The first electron miniband of a GaAs/AlGaAs superlattice with six layers in 17.7 nm

At zero in-plane momentum, an electron's envelope u(z) has H = −(d/dz) p (d/dz) + V, with p = (38.1/m) meV nm² for a relative mass m. These model layers repeat without end:

layer | material | d (nm) | V (meV) | m
1 | Al0.2Ga0.8As | 3 | 165 | 0.084
2 | GaAs | 5 | 0 | 0.067
3 | Al0.2Ga0.8As | 1 | 165 | 0.084
4 | GaAs | 3.5 | 0 | 0.067
5 | Al0.2Ga0.8As | 1.2 | 165 | 0.084
6 | GaAs | 4 | 0 | 0.067

Enclose miniband 1 for all Bloch vectors, in meV.

All bounds are rounded outwards (lower ones down, upper ones up). Widths, gaps and percentages come from the printed bounds.

A free (Neumann) cut lets u jump, so it can only lower the levels. A hard (Dirichlet) one forces u = 0, and can only raise them. Neither leaves any dependence on the Bloch vector. Cutting all six interfaces leaves boxes with levels V + p(jπ/d)², from j = 0 if free and j = 1 if hard. Here p ≈ 453.6, 568.7, 453.6, 568.7, 453.6, 568.7 and pπ²/d² ≈ 497.4, 224.5, 4477, 458.2, 3109, 350.8. Rounded outwards, the free levels start 0, 0 and the hard ones 225, 351.

Cutting through the middles of layers 1, 3 and 5 leaves three wells.

between layers | lowest free levels ≥ | lowest hard levels ≤
1 and 3 | 35.9, 197.0 | 111.9, 451.5
3 and 5 | 36.5 | 242.2
5 and 1 | 46.5 | 146.6

Sorted, these put miniband 1 in [35.9, 111.9] and miniband 2 above 36.5, which doesn't separate them.

Each level is certified by a count. A layer's solution with end values u and w gives ⟨H − E⟩ = a(u² + w²) − 2buw, where q = √(|E − V|/p), a = pq cot qd and b = pq/sin qd (hyperbolic if E < V). Adding these forms gives an exact Schur complement, a cyclic matrix in which neighbouring interfaces couple by −b (the last by +b if u is antiperiodic). So the levels below E number Σ ⌊qd/π⌋, over layers with E > V, plus that matrix's negative pivots (Wittrick–Williams).

By Floquet theory the bottom of miniband 1 is the first periodic level. At E = 39, with p and q unrounded in the later columns:

layer | E − V | q | qd | a | b
1 | −126 | 0.5271 | 1.581 | 260.192 | 102.711
2 | 39 | 0.2619 | 1.309 | 39.837 | 154.158
3 | −126 | 0.5271 | 0.527 | 494.814 | 433.233
4 | 39 | 0.2619 | 0.917 | 114.202 | 187.669
5 | −126 | 0.5271 | 0.632 | 427.081 | 353.905
6 | 39 | 0.2619 | 1.048 | 85.914 | 171.927

From the interface before layer 1, the diagonal is 346.106, 300.029, 534.651, 609.016, 541.283, 512.995 and the corner entry −171.927. These rounded entries have pivots 346, 270, 446, 189, 355, 0.083, of the same signs as the exact ones, so the count is 0 + 0 = 0 and the bottom is above 39.

The top of miniband 1 is the first antiperiodic level. At E = 47.1:

layer | E − V | q | qd | a | b
1 | −117.9 | 0.5098 | 1.530 | 254.02 | 105.13
2 | 47.1 | 0.2878 | 1.439 | 21.70 | 165.09
3 | −117.9 | 0.5098 | 0.510 | 492.21 | 434.50
4 | 47.1 | 0.2878 | 1.007 | 103.41 | 193.59
5 | −117.9 | 0.5098 | 0.612 | 424.00 | 355.39
6 | 47.1 | 0.2878 | 1.151 | 73.01 | 179.20

From the interface before layer 1, the diagonal is 327.03, 275.72, 513.91, 595.62, 527.41, 497.01 and the corner entry 179.20. These rounded entries have pivots 327, 242, 401, 125, 228, −1.1, of the same signs as the exact ones, so the count is 0 + 1 = 1 and the top is below 47.1.

Bisecting on the same count gives the levels for each choice of cut:

cut at | bottom ≥ | top ≤ | excess over the last row's width | time
every interface | 0 | 225 | 2692% | –
every barrier | 35.9 | 111.9 | 843% | 0.2 s
middle of layer 1 only | 38.77 | 47.56 | 9.1% | 78 ms on average
middle of layer 2 only | 35.7 | 57.6 | 172% | –
middle of layer 3 only | 38.6 | 64.4 | 220% | –
middle of layer 4 only | 37.7 | 61.6 | 197% | –
middle of layer 5 only | 37.9 | 53.8 | 97% | –
middle of layer 6 only | 37.3 | 49.1 | 46% | –
no cut | 39.00 | 47.06 | – | 61 ms

The free cut in layer 5 loses about 1.1 at the bottom. Adding γu² just after it and subtracting γu² just before it changes nothing in the uncut crystal, but makes the bound 38.72 at γ = −15, 39.00 at γ = −29 and 37.26 at γ = −58 meV nm. These γ are chosen from the uncut crystal's edge state, as about half, once and twice its p(du/dz)/u ≈ −29.2 there.

With no cut, the bottom is also at most 39.01 and the top at least 47.05, so the width lies in [8.04, 8.06]. Miniband 2 starts in [64.90, 64.91], so the gap above lies in [17.84, 17.86].